First stop band for sound in a laminate of three layers

Longitudinal waves cross an infinite laminate of period 1, obeying −(p u′)′ = λ w u with λ = (2πν)². Its layers have thicknesses d = 0.8, 0.1 and 0.1, moduli p = 20, 1 and 1, and densities w = 8, 8 and 5. Bound the frequencies ν₁ and ν₂ at the edges of the first gap.

Bounds are rounded outwards (lower ones down, upper ones up). Percentages come from the printed numbers, and those after “at least” are rounded down.

The edges are the two lowest antiperiodic eigenvalues λⱼ = 1/xⱼ, and by Hadamard's theorem the period's transfer matrix has (2 + tr T)/4 = Π(1 − λxⱼ). A layer with r = d/p, m = wd and φ² = λrm multiplies (u, pu′) by [[cos φ, r sin φ/φ], [−λm sin φ/φ, cos φ]]. The running product T is a power series with exact rational coefficients, shown here cut short and rounded:

through layer | r | m | T₁₁ | T₁₂ | T₂₁ | T₂₂
1 | 0.04 | 6.4 | 1 − 0.128λ + 0.0027307λ² | 0.04 − 0.0017067λ | −6.4λ + 0.27307λ² | 1 − 0.128λ + 0.0027307λ²
2 | 0.1 | 0.8 | 1 − 0.808λ + 0.043957λ² | 0.14 − 0.01744λ | −7.2λ + 0.64213λ² | 1 − 0.2λ + 0.0099093λ²
3 | 0.1 | 0.5 | 1 − 1.553λ + 0.13447λ² | 0.24 − 0.041773λ | −7.7λ + 1.2303λ² | 1 − 0.295λ + 0.024317λ²

The full, unrounded product has
(2 + tr T)/4 ≈ 1 − 0.462 λ + 0.03969792 λ² − 0.001360691 λ³ + 2.493661×10⁻⁵ λ⁴ − 2.841219×10⁻⁷ λ⁵ + …

The xⱼ are the Green's operator's eigenvalues, all positive, and Newton's identities give its traces sₙ = Σ xⱼⁿ:
s₁ = Σr Σm/4 = 0.24×7.7/4 = 0.462
s₂ ≈ 0.462 s₁ − 0.03969792 × 2 ≈ 0.1340482
s₃ ≈ 0.462 s₂ − 0.03969792 s₁ + 0.001360691 × 3 ≈ 0.04767190
s₄ ≈ 0.462 s₃ − 0.03969792 s₂ + 0.001360691 s₁ − 2.493661×10⁻⁵ × 4 ≈ 0.01723188
s₅ ≈ 0.462 s₄ − 0.03969792 s₃ + 0.001360691 s₂ − 2.493661×10⁻⁵ s₁ + 2.841219×10⁻⁷ × 5 ≈ 0.006240951

Since x₁ ≤ s₁, ν₁ ≥ 0.234 (Lyapunov, Krein). The ratio sₙ/sₙ₋₁ bounds x₁ from below, being a weighted mean of the xⱼ. Likewise the roots of (s₃ − xs₂)(s₅ − xs₄) = (s₄ − xs₃)² are Ritz values, and bound x₁ and x₂ from below. From these s₂ to s₅, x² − 0.405224x + 0.0155609 ≈ 0, so x₁ ≥ 0.36227 and x₂ ≥ 0.0429. Each leaves less of s₅ for the other: x₁⁵ + x₂⁵ ≤ s₅, with x₂ ≤ x₁, gives x₁ ≤ 0.36229 and x₂ ≤ 0.0663. The exact traces confirm all four. Without rounding, in terms of ν = 1/(2π√x), and ending at other traces, against a true gap of about 0.4542 (uncertified, from the roots of 2 + tr T):

last trace | ν₁ | ν₂ | share of the gap proved
1 | ≥ 0.234 | ≥ 0.331 | none
2 | [0.263, 0.296] | ≥ 0.336 | 8.81%
3 | [0.2643, 0.2669] | ≥ 0.426 | 35.0%
4 | [0.26441, 0.26456] | [0.521, 0.999] | 56.5%
5 | [0.2644210, 0.2644259] | [0.618, 0.768] | 77.8%
6 | [0.2644216, 0.2644219] | [0.674, 0.732] | 90.2%
7 | [0.2644216, 0.2644217] | [0.701, 0.723] | 96.1%
8 | [0.2644216, 0.2644217] | [0.7124, 0.7199] | 98.6%
9 | [0.2644216, 0.2644217] | [0.7165, 0.7191] | 99.5%

Nine traces take 42 ms and forbid 0.2644217 < ν < 0.7165, a band 92% as wide as its central frequency. By their upper bounds, the two edges supply at least 78% and 10% of s₁, and 99% and 0.24% of s₃. The travel time is Σ√(rm) ≈ 0.506 + 0.283 + 0.224, so Bragg's condition gives ν ≈ 0.494, inside the gap.